Quenched free energy of a disordered helix–coil chain

In this Zimm–Bragg model each unit of an infinite polymer is coil or helix. A step adds a unit, with weight u if coil or v if helix, times x unless it is the first unit of a helix. Steps are independently of type A with (u, v) = (1, 5) or B with (u, v) = (5, 1), with probabilities 2/3 and 1/3, and x = 2 throughout. Bound γ = lim ⟨ln Z⟩/N = −βf per step.

Bounds are rounded outwards (lower ones down, upper ones up), as are the least and greatest ratios below. Gaps come from the printed numbers.

The state is the last unit, coil or helix. From the old state (row) to the new (column), the transfer matrices are A = [2 5; 2 10] and B = [10 1; 10 2].

By Jensen, averaging Z itself bounds γ from above: (2/3)A + (1/3)B = [14 11; 14 22]/3 has the characteristic polynomial 9λ² − 108λ + 154 and top eigenvalue (18 + √170)/3 ≈ 10.3461, so γ ≤ 2.3367. Multiplying each type's matrix by some c > 0 only adds ⟨ln c⟩ to γ, but can improve this annealed bound (Morita). Annealing shifts the types' frequencies to 0.693 and 0.307, and c = (8, 9) counters that. It gives [122 89; 122 178]/3, with eigenvalue (150 + √11642)/3 ≈ 85.9660, and subtracting (2/3) ln 8 + (1/3) ln 9 leaves γ ≤ 2.3353. Such weights on runs of 2, 3 and 4 steps give 2.332937, 2.3329160 and 2.3329158. From below, ln Z is convex in the entries' logarithms, so each entry may be replaced by its geometric mean: [3.420 2.924; 3.420 5.848] has eigenvalue 8.0213, and γ ≥ 2.0821.

End the product of matrices with the column e = (2, 3), which doesn't change γ. A step M after the k steps W multiplies Z by a weighted mean of the ratios of WMe's components to We's, whatever came earlier. So the mean logarithms of the least and greatest ratio bound γ.
k = 0: Ae = (19, 34): 19/2 to 34/3; Be = (23, 26): 26/3 to 23/2. So (2/3) ln(19/2) + (1/3) ln(26/3) ≤ γ ≤ (2/3) ln(34/3) + (1/3) ln(23/2), or 2.220 ≤ γ ≤ 2.433.
k = 1: AAe = (208, 378): 208/19 to 189/17; ABe = (176, 306): 9 to 176/19; BAe = (224, 258): 224/23 to 129/13; BBe = (256, 282): 141/13 to 256/23. So (4/9) ln(208/19) + (2/9) ln 9 + (2/9) ln(224/23) + (1/9) ln(141/13) ≤ γ ≤ (4/9) ln(189/17) + (2/9) ln(176/19) + (2/9) ln(129/13) + (1/9) ln(256/23), or 2.322 ≤ γ ≤ 2.343.
k = 2: AAAe = (2306, 4196): 11.086 to 11.101; AABe = (1882, 3412): 9.026 to 941/104; ABAe = (1738, 3028): 79/8 to 9.896; ABBe = (1922, 3332): 98/9 to 961/88; BAAe = (2458, 2836): 10.973 to 10.993; BABe = (2066, 2372): 9.193 to 9.224; BBAe = (2498, 2756): 9.757 to 9.774; BBBe = (2842, 3124): 11.078 to 11.102. The unrounded ratios give 2.3319 ≤ γ ≤ 2.3339.
k = 3: AAAAe = (25592, 46572): 11.098 to 11.100; AAABe = (20824, 37884): 9.028 to 9.031; AABAe = (18616, 33756): 9.891 to 9.894; AABBe = (20504, 37164): 10.892 to 10.895; ABAAe = (19096, 33276): 868/79 to 10.990; ABABe = (15992, 27852): 9.198 to 9.202; ABBAe = (18776, 32556): 9.768 to 9.771; ABBBe = (21304, 36924): 543/49 to 11.085; BAAAe = (27256, 31452): 11.088 to 11.091; BAABe = (22232, 25644): 9.042 to 9.045; BABAe = (20408, 23436): 9.878 to 9.881; BABBe = (22552, 25884): 10.912 to 10.916; BBAAe = (27416, 30252): 10.975 to 10.977; BBABe = (23032, 25404): 9.217 to 9.221; BBBAe = (27736, 30492): 9.759 to 693/71; BBBBe = (31544, 34668): 11.097 to 11.100. The unrounded ratios give 2.33282 ≤ γ ≤ 2.33301.

Gaps are relative to the plain annealed bound's excess over the last row's midpoint, 0.0038.
k | sequences | γ ≥ | γ ≤ | gap | time
3 | 16 | 2.33282 | 2.33301 | 5.0% | <0.01 s
4 | 32 | 2.332906 | 2.332925 | 0.50% | <0.01 s
5 | 64 | 2.3329148 | 2.3329166 | 0.047% | <0.01 s
6 | 128 | 2.33291564 | 2.33291581 | 0.0045% | <0.01 s

The periodic chain ABA = [164 470; 284 820] grows at 2.2969 per step, below γ. Long pure stretches, with eigenvalues 6 + √26 and 6 + √26, give 2.4069, above γ.